Weighted clusters for the spin-1/2 J–Q model on a bond-depleted dice lattice, J = (1, 0.8, 0.3), Q = 2

Spins 1/2 sit on an infinite dice lattice with 1/6 of its bonds removed. Its 2D cell has six sites (A, B, C1, C2, D1, D2), and D1(1,0) is D1 shifted by (1,0) cells. Each cell's ten bonds form three symmetry classes:
class 1, J₁ = 1: A–D1, A–D1(1,0), A–D2, A–D2(1,0) (making one-dimensional strands)
class 2, J₂ = 0.8: B–C1, B–C1(1,0), B–C2, B–C2(1,0) (making one-dimensional strands)
class 3, J₃ = 0.3: A–C1, A–C2(0,−1) (making three-site paths)
H = Σ J Sᵢ·Sⱼ − Q Σ R counts each bond once, with Q = 2 and ħ = 1. Each cell has a term R on the ring B–C1(1,0)–B(1,0)–C2(1,0). On a ring 1–2–3–4, R = Π₁₂Π₃₄ + Π₁₄Π₂₃, with the singlet projector Πᵢⱼ = 1/4 − Sᵢ·Sⱼ. Bound the ground-state energy per site, e.

Bounds are rounded outwards (lower ones down, upper ones up). Unless stated otherwise, gaps and percentages come from the printed numbers.

Let c₁, c₂, c₃ be the means of ⟨S·S⟩ over each class and r that of ⟨R⟩ over the rings. Then e = (2/3)c₁ + (8/15)c₂ + 0.1 c₃ − (1/3)r. One bond has S·S = −3/4, 1/4 at total spin 0, 1, with levels −0.75, 0.25 in class 1; −0.6, 0.2 in class 2; −0.225, 0.075 in class 3. R lies between 0 and 3/2. Term by term, e ≥ −(2/3) × 0.75 − (2/3) × 0.6 − (1/3) × 0.225 − (1/6) × 3 = −1.4750.

Any state bounds e from above. These repeat a unit along the given cell vectors, perhaps with commuting or disjoint gates on top, so that interval arithmetic can evaluate them on the infinite lattice.
optimized unit | repeated by | e ≤
six unentangled spins | (1,0) (0,1) | −0.4916
two 12-site clusters | (4,0) (0,1) | −0.7164
two 12-site clusters joined by two 4-site gates | (4,0) (0,1) | −0.7477

For Anderson's cluster bound, spread one cell's total couplings, 4 for c₁, 3.2 for c₂, 0.6 for c₃ and −2 for r, over the matching terms in a cluster, to make an operator W. Averaged over its symmetry copies, ⟨W⟩ = 6e in the ground state, so e ≥ λ/6 for its lowest eigenvalue λ. The weights can be tuned, and other terms added with weights that cancel over equivalent places, since neither changes that average. These are five of 38 clusters tried with tuned weights, each the best trade-off of bound and simplicity in its size range, except IV, picked as a weaker contrast:
I, a class-2 bond with its five neighbours and one further site: B, C1, C2, B(−1,0), C1(1,0), A, C2(1,0), D2(1,0)
II, a class-2 bond with its five neighbours and three further sites: B, C1, C2, B(−1,0), C1(1,0), A, C2(1,0), B(1,0), D2(1,0), D2
III, a hexagon with seven of its eleven neighbours: A, C1, B, C1(1,0), A(1,0), D1(1,0), D2(1,0), C2, C2(1,0), B(1,0), B(−1,0), D1, D1(2,0)
IV, A with its six neighbours and six further sites: A, C1, C2(0,−1), B, B(−1,0), B(0,−1), B(−1,−1), C2, C1(0,−1), D1, D2, D1(1,0), D2(1,0)
V, B with its four neighbours and ten further sites: B, C1, C2, C1(1,0), C2(1,0), B(1,0), B(−1,0), A, A(1,0), A(0,1), A(1,1), D2(1,0), D1(1,1), D1(1,0), D2(1,1)

The table has certified lower bounds on e, with the number of free weights in brackets. The gap is from a row's best bound to the best trial state's energy, relative to 0.7060, that state's depth below the infinite-temperature energy −1/24.
cluster | sites | bonds by class | equal weights | tuned weights | added pair terms | added four-site terms | gap | seconds
I | 8 | 1+6+1 | −1.1862 | −1.0178 (5) | −1.0170 (12) | −1.0132 (54) | 38% | 0.3
II | 10 | 2+8+1 | −0.9387 | −0.8440 (9) | −0.8421 (24) | not run | 13% | 0.4
III | 13 | 6+8+2 | −0.8791 | −0.7856 (5) | −0.7830 (12) | not run | 5.0% | 2
IV | 13 | 4+8+2 | −1.0183 | −1.0179 (1) | none free | not run | 38% | 0.2
V | 15 | 8+8+4 | −0.9342 | −0.8377 (2) | −0.8376 (3) | not run | 13% | 9
On III, tuned weights close 71% of the gap from −0.8791 and added pair terms 2.0%. The 10 sites of II beat the 13 of IV by 0.1758.

Number the sites of III from 1 to 13. Each row's terms share its weight evenly.
for | terms | equal weight | mean in a ground state of that W | tuned weight
c₁ | 1–6, 5–6 | 4/3 | −0.391 | 1.4
c₁ | 1–7, 5–7 | 4/3 | −0.391 | 1.4
c₁ | 1–12, 5–13 | 4/3 | −0.434 | 1.2
c₂ | 2–3, 3–4 | 0.8 | −0.344 | 2.9
c₂ | 2–11, 4–10 | 0.8 | −0.483 | −1.2
c₂ | 3–8, 3–9 | 0.8 | −0.336 | 2.8
c₂ | 8–11, 9–10 | 0.8 | −0.513 | −1.3
c₃ | 1–2, 4–5 | 0.6 | −0.122 | 0.6
r | 3–4–10–9, 11–2–3–8 | −2 | 1.120 | −2
Equal weights let c₂ be −0.513 on 8–11 but −0.336 on the equivalent 3–8. Tuning gives these two terms the weights −0.65 and 1.4, and both means become −0.359 in a mixture of the tuned W's lowest states. For total Sᶻ = 1/2, 3/2, 5/2, 7/2, 9/2, W's lowest levels are −4.7153, −4.7153, −4.7039, −4.4360, −3.2801, and no other sector goes below the least of them. With these rounded weights, interval Cholesky factorization proves W ≥ −4.7153, so e ≥ −0.7859. The table's −0.7856 comes from a separate certificate, with the weights tuned to seven decimals.

That optimum still tells apart operators that the lattice makes equivalent. Added terms equalize the sets (a), (b) and (c) in turn, each the best of up to four tried, using three of the seven further free weights.
set | added terms | mean just before its turn | weight
(a) | S·S on 6–8, 6–9 | 0.150 | −0.52
(a) | S·S on 8–12, 9–13 | 0.180 | 0.52
(b) | S·S on 3–12, 3–13 | −0.096 | 0.17
(b) | S·S on 6–10, 6–11 | −0.197 | −0.17
(c) | S·S on 3–6 | −0.101 | −0.06
(c) | S·S on 10–13, 11–12 | −0.063 | 0.06
The nine earlier weights are now 1.49, 1.34, 1.17, 2.89, −1.16, 2.76, −1.29, 0.6, −2. With this rounding, W ≥ −4.7000, so e ≥ −0.7834, a gain of 0.0025. With unrounded weights, the three steps bring 67%, 21% and 13% of the gain (101% in all, owing to rounding). The table's −0.7830 comes from a separate certificate, with all twelve free weights tuned to seven decimals.

The best lower bound is the table's entry for III with added pair terms, whose certificate isn't printed. So −0.7830 ≤ e ≤ −0.7477, which is 0.2561 to 0.2914 below the unentangled state's −0.4916. Diagonalizing 18 sites with periods (2,−1) (1,1) gives an uncertified −0.7512.
uncertified mean | optimum of cluster III | best trial state | difference × coefficient in e
c₁ | −0.4011 | −0.3616 | 0.0263
c₂ | −0.3582 | −0.3547 | 0.0019
c₃ | −0.1619 | −0.1263 | 0.0036
r | 0.9249 | 0.9145 | 0.0035
The last column adds up to 0.0353, which is cluster III's gap.

Retuning cluster III, without added terms, at other values of Q gives these bounds, beside its uncertified means:
Q | e ≥ | c₁ | c₂ | c₃ | r
0.5 | −0.5587 | −0.40 | −0.37 | −0.20 | 0.88
1 | −0.6332 | −0.40 | −0.37 | −0.19 | 0.90
1.5 | −0.7090 | −0.40 | −0.36 | −0.18 | 0.92
2.5 | −0.8627 | −0.40 | −0.36 | −0.17 | 0.93
3 | −0.9402 | −0.40 | −0.35 | −0.17 | 0.93
4 | −1.0956 | −0.40 | −0.35 | −0.16 | 0.93
Used as a trial state at another Q, the original ground state has energy e + (−(1/6)r)(Q − 2), which can't be below that row's bound. Since e ≤ −0.7477, Q = 4 gives r ≤ (−1.0956 + 0.7477)/(−1/3) ≤ 1.044 and Q = 0.5 gives r ≥ (−0.5587 + 0.7477)/0.25 ≥ 0.756.